Two equal rooms joined by three doors

The hard box 0 < x < 10, 0 < y < 7 has a thin hard wall at x = 5, open for 0 < y < 1, 2 < y < 4 and 6 < y < 7. Bound the lowest levels of the continuum −∇².

Bounds, including those on the lowest level's shift, are rounded outwards (lower ones down, upper ones up). Gaps and the shift come from the printed numbers.

Without the wall, the first levels are 149π²/4900 = 0.3001 and 74π²/1225 = 0.596205. With the doors shut, the first is 74π²/1225 = 0.596205. At energy E, the mode sin qy with q = mπ/7 has κ = √(q² − E), and with unit value at the wall and zero at both ends, its slope drops there by D = 2κ coth 5κ.

Weinstein's method lowers the levels by relaxing ψ = 0 on the wall to the single condition ∫gψ dy = 0. Take g = 4 on (1, 1.25), 3 on (1.25, 1.75), 10 on (1.75, 2), 12 on (4, 4.25), 3 on (4.25, 5.75) and 2 on (5.75, 6), so that G = ∫g sin qy dy = [4 cos(q) − cos(5q/4) + 7 cos(7q/4) − 10 cos(2q) + 12 cos(4q) − 9 cos(17q/4) − cos(23q/4) − 2 cos(6q)]/q. At E = 0.517:

m | κ | D | G | G²/D ≤
1 | 0.561765i | −3.251 | 9.855 | −29.87
2 | 0.5373 | 1.085 | −1.304 | 1.57
3 | 1.1383 | 2.277 | 3.904 | 6.70
4 | 1.645 | 3.290 | 4.618 | 6.49
5 | 2.1257 | 4.251 | −3.714 | 3.25
6 | 2.595 | 5.190 | −4.7022 | 4.27
7 | 3.058 | 6.116 | −1.723 | 0.49
8 | 3.5177 | 7.035 | 1.350 | 0.26
9 | 3.9747 | 7.949 | −1.577 | 0.32
10 | 4.430 | 8.860 | 1.272 | 0.19

The later terms add at most 6.07, for a total of at most −0.26. A negative total means that the constraint removes the one level below E, so λ₁ ≥ 0.517. From above, let ψ solve −∇²ψ = Eψ in each room. Across the doors it is piecewise linear, with 0 at the ends and 1 at 0.5, 5 at 2.5, 6 at 3, 6 at 3.5 and 1 at 6.5. Its transform is F = [4 sin(q/2) − 2 sin(q) − 10 sin(2q) + 8 sin(5q/2) + 2 sin(3q) + 12 sin(7q/2) − 12 sin(4q) − 2 sin(6q) + 4 sin(13q/2)]/q². At E = 0.533:

m | κ | D | F | F²D ≤
1 | 0.57583i | −4.287 | 8.365 | −299.9
2 | 0.5222 | 1.056 | 3.202 | 10.9
3 | 1.1313 | 2.263 | −5.082 | 58.5
4 | 1.640 | 3.280 | −4.470 | 65.6
5 | 2.122 | 4.244 | 3.277 | 45.6
6 | 2.592 | 5.184 | 3.439 | 61.4
7 | 3.0556 | 6.111 | 0.405 | 1.1
8 | 3.5154 | 7.031 | −1.396 | 13.8
9 | 3.9727 | 7.945 | 0.732 | 4.3
10 | 4.428 | 8.856 | −0.059 | 0.1

The later terms add at most 36.9, for a total of at most −1.7. This has the sign of ∫|∇ψ|² − Eψ², so λ₁ ≤ 0.533. With several functions of each kind the sums become matrices, whose negative eigenvalues count the levels. The first row below starts afresh, with a constant g on each piece of wall and a single hat function in each door, and later rows subdivide these, most finely near the wall's tips. Levels that the first row already fixes to within 0.05% are left out.

functions g, ψ | λ₁ | λ₃ | λ₅ | λ₁'s gap/shift | time
2, 3 | 0.496 to 0.543 | 1.147 to 1.183 | 1.37 to 1.54 | 64% | 0.1 s
10, 9 | 0.5185 to 0.5272 | 1.165 to 1.172 | 1.455 to 1.484 | 12% | 0.2 s
18, 19 | 0.5215 to 0.5239 | 1.167 to 1.169 | 1.465 to 1.473 | 3.3% | 0.2 s
38, 43 | 0.52254 to 0.52275 | 1.167 to 1.168 | 1.468 to 1.470 | 0.29% | 0.5 s

The shift of λ₁ from the shut room is 0.07345 to 0.07367, and the table divides by the first. This shift is also the splitting from the lowest odd state, since that ignores the doors.